Gap of an XYZ ferromagnet at its factorizing field on the square lattice

Spins ½ sit on the square lattice (each site has 4 neighbours). H sums a term h over the bonds: P + Q, where P projects on |↑↑⟩ − 3|↓↓⟩ and Q on the singlet. Bound the least nonzero level Δ in the limit of large tori.

All bounds are rounded outwards (lower ones down, upper ones up). The percentage width comes from the printed bounds.

In Pauli matrices, h = 1/2 − (2/5)XX′ − (1/10)YY′ − (1/5)(Z + Z′). The two uniform products of |↑⟩ ± (√3/3)|↓⟩ have zero energy, and overlap by 1/2 per site. This H also governs the second moments of a random circuit of Haar gates on sites of dimension 2.

Upper bounds. Call one ground state's spin 0 and the orthogonal spin 1. Then h gives 01 the energy 4/5 and 11 the energy 2/5, with amplitude −1/5 for 01 ↔ 10 and −√3/5 for 01 ↔ 11. Waves of a few flips become orthogonal to both ground states on large tori. One flip spread evenly over all sites costs 4 × 3/5 = 12/5. The normalized uniform waves of one flip and two on bonds have the matrix [[12/5,−2√6/5], [−2√6/5,26/5]], whose lowest level gives Δ ≤ 2.10. Bloch waves of all configurations within 1, 2, 3 moves of one flip (3, 13, 62 per cell, 0.05 s) give 2.10, 2.03, 2.02, and 83.8% of the best one's weight is on single flips. Allowing up to 5 moves gains nothing in the first 3 digits.

Lower bounds come from H² ≥ γH. In H², products of disjoint bonds are ≥ 0, and adjacent ones obey {h,h′} ≥ −c(h + h′), with c set by the worse parity sector of three spins:
on ↑↑↑, ↓↓↑, ↓↑↓, ↑↓↓: h + h′ = [[2,−3,0,−3], [−3,14,−5,0], [0,−5,10,−5], [−3,0,−5,14]]/10, {h,h′} = [[1,−9,15,−9], [−9,45,−35,17], [15,−35,25,−35], [−9,17,−35,45]]/50, c = 2/5
Also h² = h. So each bond is left with γ = 1 − 6 × 2/5 ≈ −1.4, which proves nothing.

Knabe's argument squares the star of bonds at each site, which counts each adjacent pair once and each h² twice. The star of 4 has gap ≥ 0.558 (a root of 25x³ − 130x² + 183x − 66). Then each bond is left with γ = 0.558 + 0.558 − 1, and Δ ≥ 0.116.
The squares of bonds have gap (10 − 4√2)/5 ≥ 0.868. Square each instead, correct the count of h², and pay c for the adjacent pairs left over. Then each bond is left with γ = 2 × 0.868 − 1 − 2 × 2/5 ≈ −0.064, which proves nothing.

A semidefinite program instead splits H² − γH, sharing out its nearby products and each P and Q among clusters so that every cluster's operator is ≥ 0:
clusters added | shapes so far | unknown weights | Δ ≥ | seconds
three connected sites | 2 | 4 | fails (≈ −1.4) | 0.01
a site with its neighbours and all their mutual bonds | 3 | 8 | 0.116 | 0.03
loops of 4 sites | 4 | 12 | 0.406 | 0.04
all connected sets of 4 | 8 | 39 | 0.406 | 0.06
all connected sets of 5 | 19 | 165 | 0.564 | 0.4
two loops with a common bond, up to 7 sites | 20 | 179 | 0.803 | 0.4
Without the products of disjoint bonds, the last row would give 0.116.

So 0.803 ≤ Δ ≤ 2.02, a width of 60% of the upper bound.